Bounds on the spin states of a dimer of e_g ions with six electrons

The cluster has four orbitals and six electrons, with model parameters in eV:
- ion A: orbitals z² and x²−y² at ε = 0, with z² raised by 0.3; U = 4, J = 0.8
- ion B: orbitals z² and x²−y² at ε = −0.5, with z² raised by 0.3; U = 4, J = 0.8
Each atom has Σ εᵢnᵢ + U Σ nᵢ↑nᵢ↓, plus Kanamori's (U − 5J/2)nᵢnⱼ − 2J Sᵢ·Sⱼ + J(c†ᵢ↑c†ᵢ↓cⱼ↓cⱼ↑ + h.c.) for each pair of its orbitals. The hopping −t Σσ (c†ᵢσ cⱼσ + h.c.) has t = 0.8 for A(z²)–B(z²); t = 0.4 for A(x²−y²)–B(x²−y²).

E(S) is this finite model's lowest energy with total spin S, measured from 15.1 eV, the rounded minimum without hopping. Which spin is lowest, and how much of the Hilbert space does a proof need?

Bounds are rounded outwards (lower ones down, upper ones up, after a tiny safety margin that can shift even round values). Unless stated otherwise, differences and percentages come from the printed numbers.

Write n(s) for an atom with n electrons and spin s. The atomic multiplets used below are
- A: 2(1) at 1.9; 2(0) at 3.446 and 5.154; 3(1/2) at 8.3 and 8.6; 4(0) at 16.6
- B: 2(1) at 0.9; 2(0) at 2.446 and 4.154; 3(1/2) at 6.8 and 7.1; 4(0) at 14.6

Sort the states of spin S into classes by the multiplet on each atom. If a state's parts have lengths xₖ, then ⟨H⟩ ≥ Σ fₖxₖ² − 2Σ τₖₗxₖxₗ, where fₖ is class k's atomic energy and τₖₗ, for l < k, is the norm of the hopping between two classes. So this comparison matrix's lowest eigenvalue bounds E(S) from below. H also conserves the parity of the electron count in each of {A(z²), B(z²)} and {A(x²−y²), B(x²−y²)}, so each parity sector can have its own matrix, and E(S) is at least the least of their bounds. Numerically a lowest state lies in (even, even) for S = 0 and (odd, odd) for S = 1. There the matrix has six classes for S = 0 and four classes for S = 1.

class | A B | f | τ to earlier rows, S = 0 | τ to earlier rows, S = 1 | x² at the bound, S = 0 | true weight
1 | 3(1/2) 3(1/2) | 0 | – | no such state | 0.824 | 0.876
2 | 3(1/2) 3(1/2) | 8.3 + 7.1 − 15.1 = 0.3 | no such state | – | – | –
3 | 3(1/2) 3(1/2) | 8.6 + 6.8 − 15.1 = 0.3 | no such state | – | – | –
4 | 3(1/2) 3(1/2) | 0.6 | – | no such state | 0.043 | 0.002
5 | 2(1) 4(0) | 1.4 | no such state | 0.400 to 2, 0.800 to 3 | – | –
6 | 4(0) 2(1) | 2.4 | no such state | 0.800 to 2, 0.400 to 3 | – | –
7 | 2(0) 4(0) | 2.946 | 0.930 to 1, 0.322 to 4 | no such state | 0.065 | 0.063
8 | 4(0) 2(0) | 3.946 | 0.930 to 1, 0.322 to 4 | no such state | 0.039 | 0.038
9 | 2(0) 4(0) | 4.654 | 0.644 to 1, 0.465 to 4 | no such state | 0.017 | 0.012
10 | 4(0) 2(0) | 5.654 | 0.644 to 1, 0.465 to 4 | no such state | 0.012 | 0.009

With their entries unrounded, the matrices' lowest eigenvalues are at least −0.634 and −0.371. Next, keep all states below a cut in f. Alone they give an upper bound. Keeping their coupling to the rest, whose own block is replaced by floors from its comparison matrix, gives a lower bound. For S = 0 the cuts keep 4 and 5 of 10 states. The last row is a verified diagonalization, and the others took 0.05 s in all.

method | E(0) | E(1)
classes by charge alone | ≥ −0.637 | ≥ −0.652
classes by multiplet | ≥ −0.634 | ≥ −0.371
classes by multiplet and parity | ≥ −0.634 | ≥ −0.371
cut at 1 eV | [−0.584, 0.001] | [−0.371, 0.001]
cut at 3 eV | [−0.584, −0.278] | [−0.371, −0.370]
all states | [−0.5838, −0.5837] | [−0.3706, −0.3705]

For S = 0 the multiplet bound in the sector shown misses the last row's upper end by 0.0503 eV, or 8.6% of |E(0)|, which measures the gain from hopping. Making the true state's couplings between classes all negative accounts for 100% of the unrounded slack; that part is interference around loops of classes. The ground state is a singlet, and the triplet is 213.1 to 213.3 meV higher. Given its upper bound, the rows down to classes by multiplet already exclude the other spin shown.

With every hopping scaled, the bound by multiplet and parity and a numerical eigenvector give these brackets.

factor | E(0) | E(1) | width/|E(0)|
0.25 | [−0.04225, −0.04175] | [−0.00001, 0.00001] | 1.2%
0.5 | [−0.1682, −0.1618] | [−0.00001, 0.00001] | 4.0%
1.5 | [−1.279, −1.157] | [−0.90001, −0.89999] | 11%
2 | [−2.016, −1.813] | [−1.45868, −1.45867] | 11%